Is there a gap in a qubit chain with the moves 001 ↔ 010 and 101 ↔ 110?

Each site of an infinite chain has the states |0⟩, |1⟩, and H = Σhᵢ, where hᵢ acts on 3 consecutive sites as P₁ + P₂ + P₃, with orthogonal projectors on
P₁: 3|001⟩ − 2|010⟩
P₂: |101⟩ − 3|110⟩
P₃: |111⟩
Bound Δ, the infimum of the positive spectrum over all finite defects and domain walls between zero-energy states.

All bounds are rounded outwards (lower ones down, upper ones up). The percentage width comes from the printed bounds, as does the percentage after “at least”, which is rounded down.

The moves conserve the count N(1). Up to period 3, the repeating pattern on which no term acts is 0.

Upper bounds. H maps a finite defect in such patterns only to other shapes and positions of it, and any positive level among these is at least Δ (z is the Bloch phase per step, tried at ±1). A search of hundreds of defects for low levels gave this example:
- …000 1 000… only hops, in steps of 1. On it 13H = 13 − 6z − 6z⁻¹. At z = 1 this is 1/13.

On 4 sites, h₁+h₂ splits the strings on which it acts into connected classes:
0001 0010 0100: [[9,−6,0], [−6,13,−6], [0,−6,4]]/13, eigenvalues 0, 7/13, 19/13
0011 0101 0110 (and 1 more with this spectrum): [[90,−60,0], [−60,53,−39], [0,−39,117]]/130, characteristic polynomial x(65x² − 130x + 63), eigenvalues 0, (65 − √130)/65, (65 + √130)/65
0111: 1
1011 1101 1110: [[1,−3,0], [−3,10,−3], [0,−3,19]]/10, characteristic polynomial (x − 1)(100x² − 200x + 1), eigenvalues (10 − 3√11)/10, 1, (10 + 3√11)/10
1111: 2

On 5 sites, h₁+h₂+h₃ has these lowest classes:
00001 00010 00100 01000: [[9,−6,0,0], [−6,13,−6,0], [0,−6,13,−6], [0,0,−6,4]]/13, characteristic polynomial x(x − 1)(169x² − 338x + 97), eigenvalues 0, (13 − 6√2)/13, 1, (13 + 6√2)/13
00011 00101 00110 01001 01010 01100: [[90,−60,0,0,0,0], [−60,143,−39,−60,0,0], [0,−39,207,0,−60,0], [0,−60,0,130,−60,0], [0,0,−60,−60,93,−39], [0,0,0,0,−39,117]]/130, eigenvalues 0.0393, 0.418, 0.881, 1.18, …
00111 01011 01101 01110: [[220,−60,0,0], [−60,53,−39,0], [0,−39,130,−39], [0,0,−39,247]]/130, characteristic polynomial (x − 1)(x − 2)(1300x² − 2600x + 373), eigenvalues 0.156, 1, 1.84, 2
10001 10010 10100 11000: [[90,−60,0,0], [−60,130,−60,0], [0,−60,53,−39], [0,0,−39,117]]/130, characteristic polynomial x(x − 1)(845x² − 1690x + 639), eigenvalues 0, (65 − √1030)/65, 1, (65 + √1030)/65
10011 10101 10110 11001 11010 11100: [[90,−60,0,0,0,0], [−60,66,−39,−39,0,0], [0,−39,130,0,−39,0], [0,−39,0,207,−60,0], [0,0,−39,−60,170,−39], [0,0,0,0,−39,247]]/130, eigenvalues 0.0140, 0.696, 1.09, 1.20, …

Lower bounds. Let εₘ be the least nonzero level of m consecutive terms with open ends. Terms more than 2 apart commute, so their products are ≥ 0, and ‖h‖ ≤ 1. Squaring the block and adding its translates, as Knabe did, then gives Δ ≥ (mεₘ − 2²)/(m − 2), which no length below makes positive. More flexibly, a semidefinite program makes Σᵢⱼhᵢhⱼ/(m − |i − j|) − γΣhᵢ/m + Y⊗1 − 1⊗Y ≥ 0 on the block, where Y acts on the excited states of m − 1 terms, within each class of strings that they connect. Over all translates Y cancels and only distant products are missing, so H² ≥ γH and Δ ≥ γ.
m | largest matrix | εₘ ≥ | in the class of | unknowns in Y | γ | seconds
3 | 6 | 0.0139 | 10011 | 17 | fails (≈ −0.73) | 0.03
4 | 10 | 0.0450 | 000011 | 76 | 0.0769230 | 0.08
5 | 20 | 0.0443 | 0000011 | – | not run | 0.01
6 | 35 | 0.0430 | 00000011 | – | not run | 0.02
7 | 70 | 0.0420 | 000000011 | – | not run | 0.04
8 | 126 | 0.0414 | 0000000011 | – | not run | 0.08
9 | 252 | 0.0411 | 00000000011 | – | not run | 0.3

What mattered at m = 4. Each version of that inequality is limited by a worst block state (uncertified), whose products at distance 0, 1, … add up to about the best γ, in units of its energy. With Y = 0 it has 8, 41, 11, 40% of its energy on successive terms, whereas Y forces equal shares.
version | % of its energy in the leading parts of h | products by distance | γ
Y = 0 | P₁: 61, P₂: 38, P₃: 1 | 1.000, −0.054, −1.823, 0.001 | none
no products beyond distance 2 | P₁: 100 | 1.0000, −0.9231, ≈0 | 0.0769230
full | P₁: 100 | 1.0000, −0.9231, ≈0, ≈0 | 0.0769230

So 0.0769230 ≤ Δ ≤ 1/13, a width of under 0.001% of the upper bound. The level ε₉ ≤ 0.0412, with 28, 11, 37, 15, 6, 2, 1, <1, <1% of its energy on successive terms, lies at least 46% below Δ: the ends put it inside the bulk gap.